Lattice gas on the breathing pyrochlore lattice, with V₁, V₂, V₄ and W

The infinite breathing pyrochlore lattice has sites (0,0,0), (2,2,0), (2,0,2), (0,2,2), repeated with periods (5,5,0), (5,0,5) and (0,5,5), with metric R² = x² + y² + z². Each site has an occupation n = 0 or 1, and H = Σ V nᵢnⱼ + Σ W nᵢnⱼnₖ, counting each pair once, with couplings labelled by symmetry class. W acts on every image of the equilateral triangle (−3,0,−3), (−3,−3,0), (0,0,0) (1 per site).

class | R² | example | pairs per site
1 | 8 | (0,0,0) to (2,2,0) | 3/2
2 | 18 | (−3,−3,0) to (0,0,0) | 3/2
4 | 50 | (0,0,0) to (−5,5,0) | 3

Bound the least energy per site E₀ at each density θ from 0 to 1/2, for (V₁, V₂, V₄, W) = (20, 2, −2, −3) and (6, −3, 3, 1).

With spatial averages θ = ⟨n⟩, P = ⟨nᵢnⱼ⟩ and T = ⟨nᵢnⱼnₖ⟩, the energy per site is E = (3/2)V₁P₁ + (3/2)V₂P₂ + 3V₄P₄ + WT. An inequality that holds in every state of a small cluster can be averaged over all the cluster's symmetry images. That makes it a linear constraint on these moments in any configuration, periodic or not. Below, a, b, c, … are the values on a cluster's sites, in order, and brackets give the classes of their pairs. Coexisting domains of two structures attain the chord between their points (θ, E). Kanamori's method proves a chord to be E₀ by writing E minus the chord as a sum of nonnegative terms.

For (20, 2, −2, −3), E = 30P₁ + 3P₂ − 6P₄ − 3T. A search of periodic cells suggests these structures, with moments (θ, P₁, P₂, P₄, T):
I: the empty lattice; (0, 0, 0, 0, 0); E = 0
II: particles only where x + z ≡ 4 mod 5 (4-site cell, space group R3m); (1/4, 0, 0, 1/4, 0); E = −3/2
III: particles only where y ≡ 2 mod 5 (4-site cell, space group Imm2); (1/2, 1/6, 1/6, 1/2, 0); E = 5/2

On the equilateral triangle a (−3,0,−3), b (−3,−3,0), c (0,0,0) [all pairs in class 2; abc in T], ⟨ab(1−c) + ac(1−b) + bc(1−a)⟩ = 3P₂ − 3T, so L₁ = P₂ − T ≥ 0.
On the 4-site cluster a (−5,2,−3), b (−5,5,0), c (0,0,0), d (0,2,2) [cd in class 1; ab in 2; bc, da in 4], one of a = b, b = c, c ≠ d, d = a must fail. Their failure rates obey (2θ − 2P₂) + 2(2θ − 2P₄) + (1 − 2θ + 2P₁) ≥ 1, or L₂ = 2θ + P₁ − P₂ − 2P₄ ≥ 0.
Chord I–II is exact, as E + 6θ = 3L₁ + 3L₂ + 27P₁ + 3P₂ ≥ 0.
On the regular tetrahedron a (0,0,0), b (2,2,0), c (2,0,2), d (0,2,2) [all pairs in class 1], the integer N = a+b+c+d has ⟨N⟩ = 4θ and ⟨N²⟩ = 4θ + 12P₁, so (N−1)(N−2) ≥ 0 gives L₃ = 1 − 4θ + 6P₁ ≥ 0.
On the regular tetrahedron a (0,−3,−3), b (−3,0,−3), c (−3,−3,0), d (0,0,0), add these lines, whose means follow the arrows:
  −4(a + b + c + d) → −16θ
  4(ab + ac + ad + bc + bd + cd) → 24P₂
  −3(abc + abd + acd + bcd) → −12T
Over 2⁴ states the least sum is −4, so L₄ = 1 − 4θ + 6P₂ − 3T ≥ 0.
Chord II–III is exact, as E − (16θ − 11/2) = 3L₂ + (9/2)L₃ + L₄ ≥ 0.

So at chemical potential μ the ground state has θ = 1/4 for −6 < μ < 16. A linear program at fixed θ also bounds E₀, starting from the range that the one-site moment leaves each term alone (Fréchet's inequalities). The table gives its bound at the θ of II and III as larger clusters are admitted, and the worst gap there, relative to the 31/8 by which III beats a random arrangement with the same θ, which has E = 51/8.

θ | 1/4 | 1/2 | gap
each term alone (Fréchet) | −9/4 | −9/2 | 181%
plus L on ≤ 3 sites | −3/2 | −3 | 142%
plus L on ≤ 4 sites | −3/2 | 5/2 | 0

For (6, −3, 3, 1), E = 9P₁ − (9/2)P₂ + 9P₄ + T. The candidates are:
I: θ = 0, E = 0
IV: particles only at (0,−3,−3), (−3,0,−3), (−3,−3,0), (0,0,0), with periods (10,0,0), (0,10,0), (0,0,10) (16-site cell, space group P-43m); (1/4, 0, 1/4, 0, 1/4); E = −7/8
V: particles only where y ≡ 0, 7 mod 10 (8-site cell, space group P-4m2); (1/2, 1/6, 1/2, 1/6, 1/2); E = 5/4

On the sites of L₁, ⟨a(1−b)(1−c) + b(1−a)(1−c) + c(1−a)(1−b)⟩ = 3θ − 6P₂ + 3T, so L₅ = θ − 2P₂ + T ≥ 0.
Chord I–IV is exact, as E + (7/2)θ = (5/2)L₁ + (7/2)L₅ + 9P₁ + 9P₄ ≥ 0.
On a (−3,0,−3), b (−5,2,−3), c (−3,−3,0), d (0,0,0), e (−8,2,0), f (−5,5,0), g (−8,0,2), k (0,2,2), l (−3,5,2), m (−3,2,5), add:
  −(b + f) − 2e − 4(a + l) − 6g → −18θ
  3(ab + fl) + 2eg + dk → 9P₁
  be + cd + ef + km − bf → 3P₂
  5(ag + al + gl) + 4cm + 2(bk + ce + df + em) → 27P₄
  2(bg + fg) + af + bl − (bc + bd + ck + dm + fk + fm) → 0, in a further class 3, with R² = 38
  dg + gk − (am + cl) → 0, in a further class 6, with R² = 68
  −3(acd + bef + klm) → −9T
Over 2¹⁰ states the least sum is −6, so L₆ = 2 − 6θ + 3P₁ + P₂ + 9P₄ − 3T ≥ 0.
On a cluster of 9 sites, optimized weights (not listed), checked on all 2⁹ states, give L₇ = 5 − 10θ + 5P₁ − 14P₂ + 25P₄ + 4T ≥ 0.
Chord IV–V is exact, as E − ((17/2)θ − 3) = (13/80)L₁ + (19/16)L₃ + (1/16)L₆ + (27/80)L₇ ≥ 0.
So θ = 1/4 for −7/2 < μ < 17/2. At θ = 1/2 the linear program's bound, with Fréchet's inequalities always kept, drops from 5/4 to 21/284 without L₃, 37/30 without L₆ and 5/8 without L₇. No other single L matters there.

The searches whose results were kept took 0.3 s, with candidate clusters and inequalities already listed.